Bazley's projection for a perturbed oscillator in three dimensions

(a) A particle in three dimensions has H = −∇² + V with V = V₀ + P, V₀ = r²/4 and P = 2/(r² + 4)² (ħ²/2m = 1). E₀ is its lowest energy. Bound E₀ from below using only matrix elements of 1/P.
(b) As in (a), with P = 12/(r² + 4)².

Bounds are rounded outwards (lower ones down, upper ones up). Gaps and percentages come from the rounded numbers as printed.

(a) The ground state has no node, so work among radial states. Here ∇²ψ = ψ″ + 2ψ′/r, with weight r².

With V₀ alone the levels are eₙ = (1/2)(4n + 3), so E₀ ≥ 3/2. As P > 0, Cauchy–Schwarz gives P ≥ Σ|φᵢ⟩(M⁻¹)ᵢⱼ⟨φⱼ| over the first few eigenfunctions, with Mᵢⱼ = (φᵢ, φⱼ/P). This leaves all other levels unmoved. Here 1/P = r⁴/2 + 4r² + 8. In units of ‖φ₀‖², integrals are averages over e^(−r²/2), with ⟨rⁿ⁺²⟩/⟨rⁿ⟩ = n + 3.

Start with φ₀ = e^(−r²/4):
  M₀₀ = ⟨8 + 4r² + r⁴/2⟩ = 8 + 12 + 15/2 = 55/2
The lowest level moves to 3/2 + 2/55 = 169/110, which is under e₁ = 7/2 and so bounds E₀.

Add φ₁ = (1 − r²/3)e^(−r²/4), of energy 7/2 and squared norm 2/3:
  M₀₁ = ⟨8 + 4r²/3 − 5r⁴/6 − r⁶/6⟩ = 8 + 4 − 25/2 − 35/2 = −18
  M₁₁ = ⟨8 − 4r²/3 − 23r⁴/18 + r⁶/9 + r⁸/18⟩ = 8 − 4 − 115/6 + 35/3 + 105/2 = 49
On this span the operator is diag(e) + M⁻¹diag(‖φ‖²) = [[6337/4094, 24/2047], [36/2047, 43207/12282]]. Its characteristic equation 24564E² − 124436E + 133753 = 0 has no root below 1.5477, which is under e₂ = 11/2 and so bounds E₀.

Upper bound. Take ψ = (4 + r²)φ with φ = e^(−3r²/8), where the prefactor cancels the denominator of P. Averaging over the normalized φ², ⟨rⁿ⁺²⟩/⟨rⁿ⟩ = 2(n + 3)/3, so ⟨r²⟩ = 2, ⟨r⁴⟩ = 20/3 and ⟨r⁶⟩ = 280/9. Then
  norm = ⟨r⁴ + 8r² + 16⟩ = 20/3 + 16 + 16 = 116/3
  kinetic = ⟨9r⁶/16 + 3r⁴/2 + r²⟩ = 35/2 + 10 + 2 = 59/2
  potential = ⟨r⁶/4 + 2r⁴ + 4r² + 2⟩ = 70/9 + 40/3 + 8 + 2 = 280/9
and E₀ ≤ (59/2 + 280/9)/(116/3) = 1091/696 < 1.5676.

So 1.5477 ≤ E₀ ≤ 1.5676, a gap of 37% of the shift that P causes (0.0531). Numerically (uncertified) E₀ ≈ 1.55308. On the same scale the lower bounds 1.5000, 1.5363 and 1.5477 miss it by 100%, 32% and 10%, and the upper by 27%.

(b) With V₀ alone the levels are eₙ = (1/2)(4n + 3), so E₀ ≥ 3/2. Here 1/P = r⁴/12 + 2r²/3 + 4/3.

Start with φ₀ = e^(−r²/4):
  M₀₀ = ⟨4/3 + 2r²/3 + r⁴/12⟩ = 4/3 + 2 + 5/4 = 55/12
The lowest level moves to 3/2 + 12/55 = 189/110, which is under e₁ = 7/2 and so bounds E₀.

Add φ₁ = (1 − r²/3)e^(−r²/4), of energy 7/2 and squared norm 2/3:
  M₀₁ = ⟨4/3 + 2r²/9 − 5r⁴/36 − r⁶/36⟩ = 4/3 + 2/3 − 25/12 − 35/12 = −3
  M₁₁ = ⟨4/3 − 2r²/9 − 23r⁴/108 + r⁶/54 + r⁸/108⟩ = 4/3 − 2/3 − 115/36 + 35/18 + 35/4 = 49/6
On this span the operator is diag(e) + M⁻¹diag(‖φ‖²) = [[7317/4094, 144/2047], [216/2047, 14769/4094]]. Its characteristic equation 8188E² − 44172E + 52731 = 0 has no root below 1.783, which is under e₂ = 11/2 and so bounds E₀.

Upper bound. Take ψ = (4 + r²)φ with φ = e^(−7r²/20), where the prefactor cancels the denominator of P. Averaging over the normalized φ², ⟨rⁿ⁺²⟩/⟨rⁿ⟩ = 5(n + 3)/7, so ⟨r²⟩ = 15/7, ⟨r⁴⟩ = 375/49 and ⟨r⁶⟩ = 1875/49. Then
  norm = ⟨r⁴ + 8r² + 16⟩ = 375/49 + 120/7 + 16 = 1999/49
  kinetic = ⟨49r⁶/100 + 28r⁴/25 + 16r²/25⟩ = 75/4 + 60/7 + 48/35 = 4017/140
  potential = ⟨r⁶/4 + 2r⁴ + 4r² + 12⟩ = 1875/196 + 750/49 + 60/7 + 12 = 8907/196
and E₀ ≤ (4017/140 + 8907/196)/(1999/49) = 36327/19990 < 1.818.

So 1.783 ≤ E₀ ≤ 1.818, a gap of 11% of the shift that P causes (0.308). Numerically (uncertified) E₀ ≈ 1.8082. On the same scale the lower bounds 1.500, 1.718 and 1.783 miss it by 100%, 29% and 8.2%, and the upper by 3.2%.